Randomly cut springs in a harmonic triangular lattice: the zero-point energy

Atoms of mass 1 (A) and 3 (B) on an infinite triangular lattice whose B atoms form a kagome net, with A atoms in its hexagons move in two dimensions. A spring along the unit vector d costs ½K(d·(x_i − x_j))², with K = 1 to first neighbours (3 springs per atom). Independently, with probability 1/3, each spring is removed.
Bound the quantum ground-state energy per atom, e, with ħ = 1.

Bounds and ranges, including those in percent, are rounded outwards (lower ends down, upper ends up). Gaps and other percentages come from the printed bounds.

Let ξ = 1 or 0 be the factor on a spring's stiffness, so that ξ_k = ⟨ξᵏ⟩ = 2/3 for every k ≥ 1. With D the force-constant matrix in mass-weighted coordinates, e = ½ tr √D per atom. This is 1.12276 to 1.12297 if every ξ = 1, and 0 if every ξ = 0. It is jointly concave in the ξ's and, as a trace norm, jointly convex in their square roots. By Jensen's inequality, the uniform crystal with ξ = 2/3 gives e ≤ 0.917, and that with ξ = 4/9 = ⟨√ξ⟩² gives e ≥ 0.748. The latter is also the energy of two pure domains, up to rounding.

At most μ₀ = 2 modes per atom can have ω > 0. The moments μ_k = tr Dᵏ per atom are sums over closed walks on the springs. Staying on one has the weight K(1/m_i + 1/m_j), and stepping to another at the same atom ±K/m times the cosine of their angle. Using one spring j times brings a factor ξ_j:
μ₁ = 3ξ₁ = 2
μ₂ = (10/3)ξ₂ + 4ξ₁² = 4
μ₃ = 4ξ₃ + (44/3)ξ₁ξ₂ + (125/36)ξ₁³ = 2482/243
μ₄ = (136/27)ξ₄ + (224/9)ξ₁ξ₃ + (769/54)ξ₂² + (791/27)ξ₁²ξ₂ − (22/27)ξ₁⁴ = 64010/2187

Now 2e sums ω over the modes, and μ_k sums ω²ᵏ. By Hölder's inequality, e ≤ ½√(μ₀μ₁) ≤ 1.0000 and e ≥ ½√(μ₁³/μ₂) ≥ 0.7071. Polynomials that are nonnegative for ω ≥ 0 and have no odd power beyond ω, summed over the modes, do better:
(ω − 0.5)²(ω − 1.5)²(ω² + 4ω + 4.75) = ω⁶ − 5.75ω⁴ + 14.6875ω² − 12ω + 2.671875 ≥ 0, so 24e ≤ 2.671875μ₀ + 14.6875μ₁ − 5.75μ₂ + μ₃, or e ≤ 0.9139.
ω(ω − 1)²(ω − 2)²(11ω³ + 66ω² + 139ω + 108) = 11ω⁸ − 114ω⁶ + 411ω⁴ − 740ω² + 432ω ≥ 0, so 864e ≥ 740μ₁ − 411μ₂ + 114μ₃ − 11μ₄, or e ≥ 0.7852.

Such polynomials with n double roots need the moments up to μ_2n, and the best roots are Gauss nodes. The moments are exact, from an expansion in the fluctuations of ξ with the listed number of terms.
n | μ_2n/μ_(2n−1) | terms | e ≥ | e ≤ | gap/upper bound | seconds from n − 1 to n
2 | 2.87 | 2640 | 0.800 | 0.899 | 11% | 0.01
3 | 3.15 | 29828 | 0.825 | 0.876 | 5.8% | 0.08
4 | 3.28 | 312332 | 0.835 | 0.867 | 3.7% | 1
5 | 3.34 | 3156116 | 0.8413 | 0.8626 | 2.5% | 14
In all, 0.8413 ≤ e ≤ 0.8626.

The random mixture lies 12.3% to 15.3% above two pure domains. At other probabilities, with n = 4:
probability | μ₁ | μ₂ | e ≥ | e ≤ | excess over domains
0.1 | 2.7 | 6.24 | 1.0399 | 1.0545 | 2.8% to 4.4%
0.25 | 2.25 | 4.75 | 0.9139 | 0.9380 | 8.5% to 11.4%
0.5 | 1.5 | 8/3 | 0.6603 | 0.6751 | 17.5% to 20.3%
0.75 | 0.75 | 13/12 | 0.35205 | 0.35443 | 25.3% to 26.3%
0.9 | 0.3 | 28/75 | 0.145231 | 0.145494 | 29.3% to 29.6%